What does it cost to align the spins of Md⁶²⁺?

Md⁶²⁺ (yttrium-like mendelevium) has 39 electrons and a fixed nucleus, with H = Σᵢ(−½∇ᵢ² − 101/rᵢ) + W (continuum, nonrelativistic, atomic units), where W sums 1/rᵢⱼ over 741 pairs. Bound the lowest energy E(S) at total spin S = 1/2, 7/2, 13/2, 19/2, 23/2, 29/2, 37/2 and 39/2, and compare it with the ground state's, E₀.

Bounds, including those on the percentage cost of full polarization, are rounded outwards (lower ones down, upper ones up). Gaps and percentages come from the printed numbers.

The Hartree–Fock determinant [Kr] 4d³ ⁴F gives E₀ ≤ −28882. A multiplet of spin S or more has a component with 39/2 + S electrons up and 39/2 − S down, which fill levels separately. Without W, shell n holds n² of each at −5100.5/n²:

S | up, by shell | down, by shell | Σ 1/(2n²) | E(S) ≥
1/2 | 1 + 4 + 9 + 6 | 1 + 4 + 9 + 5 | 107/32 | −34110
7/2 | 1 + 4 + 9 + 9 | 1 + 4 + 9 + 2 | 107/32 | −34110
13/2 | 1 + 4 + 9 + 12 | 1 + 4 + 8 | 239/72 | −33862
19/2 | 1 + 4 + 9 + 15 | 1 + 4 + 5 | 935/288 | −33118
23/2 | 1 + 4 + 9 + 16 + 1 | 1 + 4 + 3 | 239/75 | −32508
29/2 | 1 + 4 + 9 + 16 + 4 | 1 + 4 | 77/25 | −31420
37/2 | 1 + 4 + 9 + 16 + 8 | 1 | 133/50 | −27135
39/2 | 1 + 4 + 9 + 16 + 9 | 0 | 109/50 | −22239

This already excludes S ≥ 37/2 for the ground state. Smearing the 39 electrons to Gaussians of width s lowers their repulsion, and their difference from a screening charge (charges q shaped like exp(−r²/a²)) has a positive Coulomb energy. Dropping that square gives Onsager's inequality W ≥ Σᵢu(rᵢ) − D, with u(r) = maxₛ[Σq erf(r/√(a² + s²))/r − 1/(√(2π)s)] and D = ΣΣqq′/√(π(a² + a′²)). That leaves independent electrons, whose lowest levels we add up. In −½∇² − 101/r + u with no condition on the spin, (q, a) = (1.6, 0.014), (5.6, 0.039), (16.7, 0.1), (15.1, 0.24) gives D ≤ 5011.30 and, per electron, the lower bounds 1s² −4650.07, 2s² −939.08, 2p⁶ −917.74, 3s² −339.62, 3p⁶ −329.18, 3d¹⁰ −309.59, 4s² −167.34, 4p⁶ −162.42, 4d³ −153.54, so E₀ ≥ −24204.78 − 5011.30 ≥ −29217.

Refitting the screening for each S, and taking a determinant of that spin, brackets each excitation energy:

S | determinant | E(S) ≤ | E(S) ≥ | E(S) − E₀
1/2 | [Kr] 4d³ | −28882 | −29217 | 0 to 335
7/2 | [Ar] 3d¹⁰ 4s² 4p⁴ 4d⁵ | −28866 | −29199 | 0 to 351
13/2 | [Ar] 3d⁹ 4s 4p³ 4d⁵ 4f³ | −28662 | −28987 | 0 to 555
19/2 | [Ar] 3d⁶ 4s 4p³ 4d⁵ 4f⁶ | −28167 | −28475 | 407 to 1050
23/2 | [Ne] 3s² 3p⁵ 3d⁵ 4s 4p³ 4d⁵ 4f⁷ 5s | −27769 | −28063 | 819 to 1448
29/2 | [Ne] 3s 3p³ 3d⁵ 4s 4p³ 4d⁵ 4f⁷ 5s 5p³ | −27050 | −27317 | 1565 to 2167
37/2 | 1s² 2s 2p³ 3s 3p³ 3d⁵ 4s 4p³ 4d⁵ 4f⁷ 5s 5p³ 5d⁴ | −23583 | −23780 | 5102 to 5634
39/2 | 1s 2s 2p³ 3s 3p³ 3d⁵ 4s 4p³ 4d⁵ 4f⁷ 5s 5p³ 5d⁵ | −18937 | −19096 | 9786 to 10280

Here are the certificates for four of these rows. For S = 13/2, (q, a) = (1.6, 0.014), (6.6, 0.042), (16.5, 0.11), (14.2, 0.24) and D ≤ 4932.76 (the unrounded sum of self-energies near 72.9, 414, 987, 335 and cross terms near 269, 269, 107, 1044, 434, 1001). For S = 19/2, (q, a) = (1.6, 0.014), (6.5, 0.041), (13.5, 0.11), (17.2, 0.23) and D ≤ 4694.73 (the unrounded sum of self-energies near 72.9, 411, 661, 513 and cross terms near 271, 220, 135, 843, 540, 1028). For S = 29/2, (q, a) = (2.1, 0.016), (7.7, 0.049), (12.7, 0.13), (16.3, 0.29) and D ≤ 4180.64 (the unrounded sum of self-energies near 110, 483, 495, 365 and cross terms near 354, 230, 133, 794, 482, 735). For S = 39/2, (q, a) = (1.7, 0.023), (5.7, 0.064), (16.2, 0.16), (15.3, 0.36) and D ≤ 3184.52 (the unrounded sum of self-energies near 50.1, 203, 654, 259 and cross terms near 161, 192, 81.4, 605, 269, 710). Lower bounds on the filled levels:

subshell | S = 13/2 | S = 19/2 | S = 29/2 | S = 39/2
1s | 1↑ 1↓ −4656.88 | 1↑ 1↓ −4668.84 | 1↑ 1↓ −4695.44 | 1↑ −4806.97
2s | 1↑ 1↓ −942.84 | 1↑ 1↓ −953.68 | 1↑ 1↓ −974.69 | 1↑ −1031.14
2p | 3↑ 3↓ −921.98 | 3↑ 3↓ −933.33 | 3↑ 3↓ −955.43 | 3↑ −1020.45
3s | 1↑ 1↓ −340.76 | 1↑ 1↓ −345.92 | 1↑ −359.26 | 1↑ −382.60
3p | 3↑ 3↓ −330.51 | 3↑ 3↓ −336.15 | 3↑ −350.23 | 3↑ −376.16
3d | 5↑ 4↓ −311.34 | 5↑ 1↓ −318.31 | 5↑ −333.98 | 5↑ −363.45
4s | 1↑ −167.76 | 1↑ −169.50 | 1↑ −175.50 | 1↑ −185.11
4p | 3↑ −162.88 | 3↑ −164.74 | 3↑ −171.04 | 3↑ −181.47
4d | 5↑ −154.03 | 5↑ −156.16 | 5↑ −163.10 | 5↑ −174.41
4f | 3↑ −142.97 | 6↑ −145.26 | 7↑ −153.35 | 7↑ −164.58
5s | empty | empty | 1↑ −103.11 | 1↑ −107.21
5p | empty | empty | 3↑ −100.77 | 3↑ −105.19
5d | empty | empty | empty | 5↑ −101.36

So E(13/2) ≥ −24053.42 − 4932.76 ≥ −28987, E(19/2) ≥ −23779.70 − 4694.73 ≥ −28475, E(29/2) ≥ −23135.68 − 4180.64 ≥ −27317 and E(39/2) ≥ −15911.00 − 3184.52 ≥ −19096. As −28475 > −28882, every ground state of Md⁶²⁺ has S ≤ 17/2. S = 13/2 is not excluded: its determinant is 220 above the best one, but its gap is 325. Between neighbouring rows the bounds prove E(13/2) < E(19/2), E(19/2) < E(23/2), E(23/2) < E(29/2), E(29/2) < E(37/2) and E(37/2) < E(39/2).

Each gap, split by evaluating the steps in the determinant, against its exchange energy X (uncertified):

S | gap | smearing loss | dropped square | the rest | X | gap/X
1/2 | 335 | 148 | 185 | 2 | 355 | 0.94
7/2 | 333 | 147 | 184 | 2 | 357 | 0.93
13/2 | 325 | 143 | 180 | 2 | 358 | 0.91
19/2 | 308 | 134 | 171 | 3 | 352 | 0.88
23/2 | 294 | 127 | 164 | 3 | 346 | 0.85
29/2 | 267 | 115 | 150 | 2 | 340 | 0.79
37/2 | 197 | 81 | 114 | 2 | 308 | 0.64
39/2 | 159 | 59 | 98 | 2 | 283 | 0.56

From S = 1/2 to 39/2 the antiparallel pairs, which no Fermi hole keeps apart, go from 380 to 0, and the smearing loss from 42% to 21% of X. Full polarization costs between 33.8% and 35.2% of the total binding energy.